Weighted cluster bounds for the Hubbard model with correlated hopping on the square bilayer at n = 1

Spin-½ electrons move on an infinite two-dimensional lattice with sites A and B in each cell. Each cell's bonds, with the far end's cell offset in brackets, are of two types:
  α: A–A(1,0), B–B(1,0), A–A(0,1), B–B(0,1), with t = 1, κ = 0.4
  β (between the layers): A–B, with t = 2, κ = 0.8
Each site has five bonds.

  H = Σ_bonds [−t T_ij + κ(X_ij + X_ji)] + Σ_sites U d_i,

with T_ij = Σ_σ (c†_iσ c_jσ + h.c.), n_i = n_i↑ + n_i↓, d_i = n_i↑ n_i↓ and X_ij = Σ_σ (c†_iσ c_jσ + h.c.) n_i,−σ. Here U = 3. There is n = 1 electron per site, and e is the ground-state energy per site. How well do clusters of 2 to 8 sites bound e from below?

Bounds are rounded outwards (lower ones down, upper ones up), and levels are rounded down unless marked “about”. Unless stated otherwise, gaps and percentages come from the printed numbers.

Single bonds. Sharing each site's terms equally among its bonds writes H − μ Σ n_i, with μ = 1, as a sum of two-site operators h.
  α, 4 per cell: h = −T_12 + 0.4(X_12 + X_21) + 0.6(d_1 + d_2) − 0.2(n_1 + n_2). Its covalent and even ionic singlets form [[−0.4, −1.2], [−1.2, 0.2]]. With N = 0 to 4 electrons the lowest levels are 0, −1.2, −0.1 − 0.3√17 ≥ −1.3370, −0.2 and 0.4.
  β, 1 per cell: h = −2 T_12 + 0.8(X_12 + X_21) + 0.6(d_1 + d_2) − 0.2(n_1 + n_2). Its covalent and even ionic singlets form [[−0.4, −2.4], [−2.4, 0.2]]. The levels are 0, −2.2, −0.1 − 0.3√65 ≥ −2.5187, −0.4 and 0.4.
A cell has ⟨Σ n_i⟩ = 2, so e ≥ [4 × (−1.337) − 2.5187 + 1 × 2]/2 ≥ −2.9334.

Upper bounds come from trial states. Uncorrelated sites, filled at random so as to minimize just the on-site terms, have energy 0. A Hartree–Fock state in a doubled cell (local spins up to 0.31, hardly any net spin) gives e ≤ −0.7378. Separate strips holding 4/5 of the bonds, in matrix-product states of bond dimension 120, give e ≤ −0.7452. A gap is the distance from a lower bound to −0.7452, relative to the energy 0.7452 gained over the uncorrelated sites.

Anderson's clusters. Averaging a ground state over the lattice's symmetries keeps its energy and gives equivalent terms equal means. All sites are equivalent. So if a cluster operator h has the same total coefficient, for each type of term, as one cell of H − μ Σ n_i, then 2e − 2μ = ⟨h⟩, which is at least the lowest level λ of h over all sectors of particle number and Sᶻ. Each bound has its own best μ, and a cluster's means refer to a mixture of the lowest states of h with the right density. The table gives the lower bound on e when each total is shared equally, and when the shares are optimized. Sites are named by position, so B10 is site B of cell (1,0).
row | sites | shape | bonds | largest sector | equal weights | optimized | gap | seconds
(a) | A00 B00 A01 | path | 1α 1β | 9 | −2.1771 | −2.0282 | 172% | 0.1
(b) | A00 B00 A01 B01 | 4-ring | 2α 2β | 36 | −1.7943 | −1.7943 | 141% | <0.1
(c) | A00 B00 A01 A10 | star | 2α 1β | 36 | −1.6586 | −1.4597 | 96% | 0.2
(d) | A00 B00 A01 B01 A10 | 4-ring, one dangling site | 3α 2β | 100 | −1.5193 | −1.3893 | 86% | 0.6
(e) | A00 A01 B01 A02 A11 | star | 3α 1β | 100 | −1.4974 | −1.2306 | 65% | 0.5
(f) | A00 B00 A01 B01 A10 B10 | two 4-rings | 4α 3β | 400 | −1.4681 | −1.3614 | 83% | 0.5
(g) | A01 A10 A11 B11 A12 A21 | star | 4α 1β | 400 | −1.4218 | −1.1045 | 48% | 0.9
(h) | A00 B00 A01 B01 A10 B10 A11 | three 4-rings | 6α 3β | 1225 | −1.2647 | −1.1892 | 60% | 2
(i) | A01 B01 A10 A11 B11 A12 A21 | 4-ring, three dangling sites | 5α 2β | 1225 | −1.3425 | −1.0882 | 46% | 9
(j) | A00 B00 A01 B01 A10 B10 A11 B11 | six 4-rings | 8α 4β | 4900 | −1.1689 | −1.1689 | 57% | 2
(k) | A01 B01 A10 A11 B11 A12 A21 B21 | two 4-rings, two dangling sites | 6α 3β | 4900 | −1.3209 | −1.0773 | 45% | 10
With equal weights (k) loses to some smaller cluster. Optimized, (g) with 6 sites beats every equal-weight row. At equal size, optimized (c) beats (b), (e) beats (d), (g) beats (f), (i) beats (h) and (k) beats (j) despite having fewer bonds.

Number the sites as listed, from 1. Row (a) has bonds α 13, β 12. Its optimized weights, at μ = 3.67, round to
  h = −4 T_13 − 2 T_12 + 2.92 X_13 + 0.28 X_31 + 1.57 X_12 + 0.03 X_21 + 4.45 d_1 − 0.09 d_2 + 1.64 d_3 − 6.36 n_1 − 0.98 n_3.
With 0, 1, 2, … electrons the lowest levels are about 0.00, −8.85, −11.393, −11.396, −11.402, −9.58, −8.68. The proved minimum gives e ≥ [−11.4018 + 3.67 × 2]/2 = −2.0309. A separate certificate, not shown, has less rounded coefficients, and its own minimum over all particle numbers gives −2.0282.

Row (e) has bonds α 12 24 25, β 23. Its optimized weights, at μ = 3.32, round to
  h = −4(T_12 + T_24 + T_25)/3 − 2 T_23 + 3.2(X_21 + X_24 + X_25)/3 + 1.6 X_23 + 6 d_2 − 6.64 n_2.
The levels are about 0.00, −7.83, −9.101, −9.101, −9.101, −9.101, −9.101, −9.101, −9.101, −7.65, −7.28. The proved minimum gives e ≥ [−9.1011 + 3.32 × 2]/2 ≥ −1.2306.

Row (g) has bonds α 13 23 35 36, β 34. Its optimized weights, at μ = 3.2, round to
  h = −4(T_13 + T_23 + T_35 + T_36)/4 − 2 T_34 + 3.2(X_31 + X_32 + X_35 + X_36)/4 + 1.56 X_34 + 0.04 X_43 + 5.71 d_3 + 0.29 d_4 − 6.23 n_3 − 0.17 n_4.
The levels are about 0.00, −7.33, −8.576, −8.609, −8.609, −8.609, −8.609, −8.609, −8.609, −8.609, −8.572, −7.21, −6.80. The proved minimum gives e ≥ [−8.6089 + 3.2 × 2]/2 ≥ −1.1045.

Row (k) has bonds α 14 25 34 46 47 58, β 12 45 78. In its certificate, at μ = 3.11, h is the sum over rows of the coefficient times the average of the operators.
operators | equal share | mean at equal shares (uncertified) | optimized coefficient, rounded
T_ij on α bonds, total −4:
  T_14, T_47 | 1/3 | 0.73 | −1.93
  T_25, T_58 | 1/3 | 1.10 | −0.42
  T_34, T_46 | 1/3 | 1.08 | −1.65
T_ij on β bonds, total −2:
  T_12, T_78 | 2/3 | 1.28 | −0.28
  T_45 | 1/3 | 0.35 | −1.72
d_i, total 6:
  d_1, d_7 | 1/4 | 0.17 | 0.34
  d_2, d_8 | 1/4 | 0.17 | 0.56
  d_3, d_6 | 1/4 | 0.16 | 0
  d_4 | 1/8 | 0.12 | 4.23
  d_5 | 1/8 | 0.15 | 0.87
X_ij on α bonds, total 3.2:
  X_14, X_74 | 1/6 | 0.35 | 0.02
  X_25, X_85 | 1/6 | 0.53 | 0.03
  X_34, X_64 | 1/6 | 0.61 | 0
  X_41, X_47 | 1/6 | 0.28 | 1.51
  X_43, X_46 | 1/6 | 0.44 | 1.45
  X_52, X_58 | 1/6 | 0.52 | 0.19
X_ij on β bonds, total 1.6:
  X_12, X_78 | 1/3 | 0.67 | 0.04
  X_21, X_87 | 1/3 | 0.61 | 0.04
  X_45 | 1/6 | 0.11 | 1.26
  X_54 | 1/6 | 0.13 | 0.26
n_i, total −6.22:
  n_1, n_7 | 1/4 | 1.02 | −0.22
  n_2, n_8 | 1/4 | 0.98 | −0.33
  n_3, n_6 | 1/4 | 1.09 | 0
  n_4 | 1/8 | 0.84 | −4.93
  n_5 | 1/8 | 0.97 | −0.74
The levels are about 0.00, −6.03, −7.49, −7.76, −8.02, −8.20, −8.333, −8.375, −8.375, −8.375, −8.344, −8.22, −8.08, −7.90, −7.71, −6.79, −6.44. The proved minimum gives e ≥ [−8.3747 + 3.11 × 2]/2 ≥ −1.0774. A separate certificate with less rounded coefficients gives −1.0773. Equal weights let ⟨T_12⟩ exceed ⟨T_45⟩ by 0.93, and the optimum brings both to about 1.08.

Reweighting (k) gains 0.2436, or 42% of its gap at equal weights. By the unrounded bounds of separate runs, reweighting only T_ij gives 44% of that gain, only X_ij gives 42%, only n_i gives 7% and only d_i gives 1%. Reweighting all but T_ij gives 76%, all but X_ij gives 90%, all but n_i gives 62% and all but d_i gives 51%.

The gap 0.3321 of (k) splits among the terms of H by the difference of their uncertified means:
term | coefficient per site | mean in the bound | in the best trial state | part of the gap
T_ij on α bonds | −2 | 0.7552 | 0.2891 | 0.932
T_ij on β bonds | −1 | 1.0784 | 1.3051 | −0.227
d_i | 3 | 0.1591 | 0.1323 | −0.080
X_ij on α bonds | 1.6 | 0.3788 | 0.1339 | −0.392
X_ij on β bonds | 0.8 | 0.5351 | 0.6587 | 0.099

Result: −1.0773 ≤ e ≤ −0.7452, a gap of 45%. The lower bound comes from the separate certificate for row (k).